A wire network of eight cells at flux 3/10 per square

· 1 · · ·
· 2 · · ·
3 4 5 6 7
· 8 · · ·

Equal digits mark the unit squares of one cell, and thin wires follow the cells' outlines. With f = 3/10 flux quanta per square, bound the lowest eigenvalue λ of (−i d/ds − a)², where a is the vector potential along a wire and junctions are Kirchhoff. In a superconductor, λ sets the Little–Parks shift of Tc.

Bounds are rounded outwards (lower ones down, upper ones up). Percentages come from the printed bounds.

From the picture's lower left corner, the junctions are at A(1, 3), B(2, 3), C(1, 2), D(2, 2), E(3, 2), F(4, 2), G(1, 1), H(2, 1), I(3, 1), J(4, 1). A ring of length P whose flux is δ from an integer costs at least (2πδ/P)². Share out each wire's kinetic energy among rings:

cells enclosed | wires | P | flux | level | share | share×level ≥
1 | AB AB′ | 4 | 3/10 | 9π²/400 | 1/2 | 0.111
2 | AB AC BD CD | 4 | 3/10 | 9π²/400 | 1/2 | 0.111
3 | CG CG′ | 4 | 3/10 | 9π²/400 | 1 | 0.222
5 | DE DH EI HI | 4 | 3/10 | 9π²/400 | 1/2 | 0.111
7 | FJ FJ′ | 4 | 3/10 | 9π²/400 | 1/2 | 0.111
8 | GH GH′ | 4 | 3/10 | 9π²/400 | 1 | 0.222
1, 2 | AB′ AC BD CD | 6 | 3/5 | 4π²/225 | 1/2 | 0.087
5, 6 | DE DH EF FJ HI IJ | 6 | 3/5 | 4π²/225 | 1/2 | 0.087
6, 7 | EF EI FJ′ IJ | 6 | 3/5 | 4π²/225 | 1/2 | 0.087

No wire's shares may exceed 1 in all, and each wire collects share×level from every ring through it. The phase θ is for later.

wire | cells beside it | ℓ | θ = 2πf∫x dy | share used | cost per probability
AB | 1, 2 | 1 | 0 | 1 | 0.111 + 0.111 = 0.222
AB′ | 1 | 3 | −3π/5 | 1 | 0.111 + 0.087 = 0.198
AC | 2 | 1 | −3π/5 | 1 | 0.111 + 0.087 = 0.198
BD | 2 | 1 | −6π/5 | 1 | 0.111 + 0.087 = 0.198
CD | 2, 4 | 1 | 0 | 1 | 0.111 + 0.087 = 0.198
CG | 3, 4 | 1 | −3π/5 | 1 | 0.222
CG′ | 3 | 3 | 0 | 1 | 0.222
DE | 5 | 1 | 0 | 1 | 0.111 + 0.087 = 0.198
DH | 4, 5 | 1 | −6π/5 | 1 | 0.111 + 0.087 = 0.198
EF | 6 | 1 | 0 | 1 | 0.087 + 0.087 = 0.174
EI | 5, 6 | 1 | −9π/5 | 1 | 0.111 + 0.087 = 0.198
FJ | 6, 7 | 1 | −12π/5 | 1 | 0.111 + 0.087 = 0.198
FJ′ | 7 | 3 | −3π | 1 | 0.111 + 0.087 = 0.198
GH | 4, 8 | 1 | 0 | 1 | 0.222
GH′ | 8 | 3 | 3π/5 | 1 | 0.222
HI | 5 | 1 | 0 | 1 | 0.111 + 0.087 = 0.198
IJ | 6 | 1 | 0 | 1 | 0.087 + 0.087 = 0.174

The cheapest wire bounds the whole, so λ ≥ 0.174, set by EF and IJ. From above, London's trial state has constant modulus. If its phase winds (0, 0, 0, 1, 0, 0, 0, 0) times around the cells, its loop currents 2πj obey Kirchhoff's equations, with lengths as resistances and winding − flux as the source:

4j₁ − j₂ = −3/10
−j₁ + 4j₂ − j₄ = −3/10
4j₃ − j₄ = −3/10
−j₂ − j₃ + 4j₄ − j₅ − j₈ = 1 − 3/10
−j₄ + 4j₅ − j₆ = −3/10
−j₅ + 4j₆ − j₇ = −3/10
−j₆ + 4j₇ = −3/10
−j₄ + 4j₈ = −3/10

Thus j ≈ (−0.0923, −0.0692, −0.0461, 0.1156, −0.0762, −0.1203, −0.1051, −0.0461), and Σj×(right side) ≈ 0.2475. Times 4π², over the total length 25, this gives λ ≤ 0.3909. The windings (0, 0, 0, 1, 0, 1, 0, 0) give the next-lowest value, 0.4648.

Solving on each wire gives an exact count. The levels below k² number Σ⌊kℓ/π⌋ plus the negative pivots of the Hermitian matrix with diagonal Σ cot kℓ and off-diagonals −Σexp(iθ)/sin kℓ.

Here every kℓ is below π, so only the pivots count.

k | pivots, A to J | count
0.5805 | 2.88, 1.76, 2.51, 3.66, 3.66, 1.97, 1.16, 1.61, 0.704, 0.0046 | 0
0.5806 | 2.88, 1.76, 2.51, 3.65, 3.66, 1.97, 1.16, 1.60, 0.694, −0.0085 | 1

The count gives 0.33698 ≤ λ ≤ 0.33710. The rings reach 52% of that upper bound, and London's exceeds it by 16%.

The three methods at this and other fields:

flux f | rings' bound, best shares | λ | London's bound | windings
1/20 | 0.0104 | 0.0154 to 0.0155 | 0.0156 | (0, 0, 0, 0, 0, 0, 0, 0)
1/10 | 0.0405 | 0.0617 to 0.0618 | 0.0621 | (0, 0, 0, 0, 0, 0, 0, 0)
1/5 | 0.106 | 0.223 to 0.224 | 0.249 | (0, 0, 0, 0, 0, 0, 0, 0)
3/10 | 0.179 | 0.33698 to 0.33710 | 0.391 | (0, 0, 0, 1, 0, 0, 0, 0)
2/5 | 0.222 | 0.452 to 0.453 | 0.514 | (0, 0, 0, 1, 0, 1, 0, 0)
1/2 | 0.353 | 0.509 to 0.510 | 0.582 | (0, 1, 1, 0, 1, 0, 1, 1)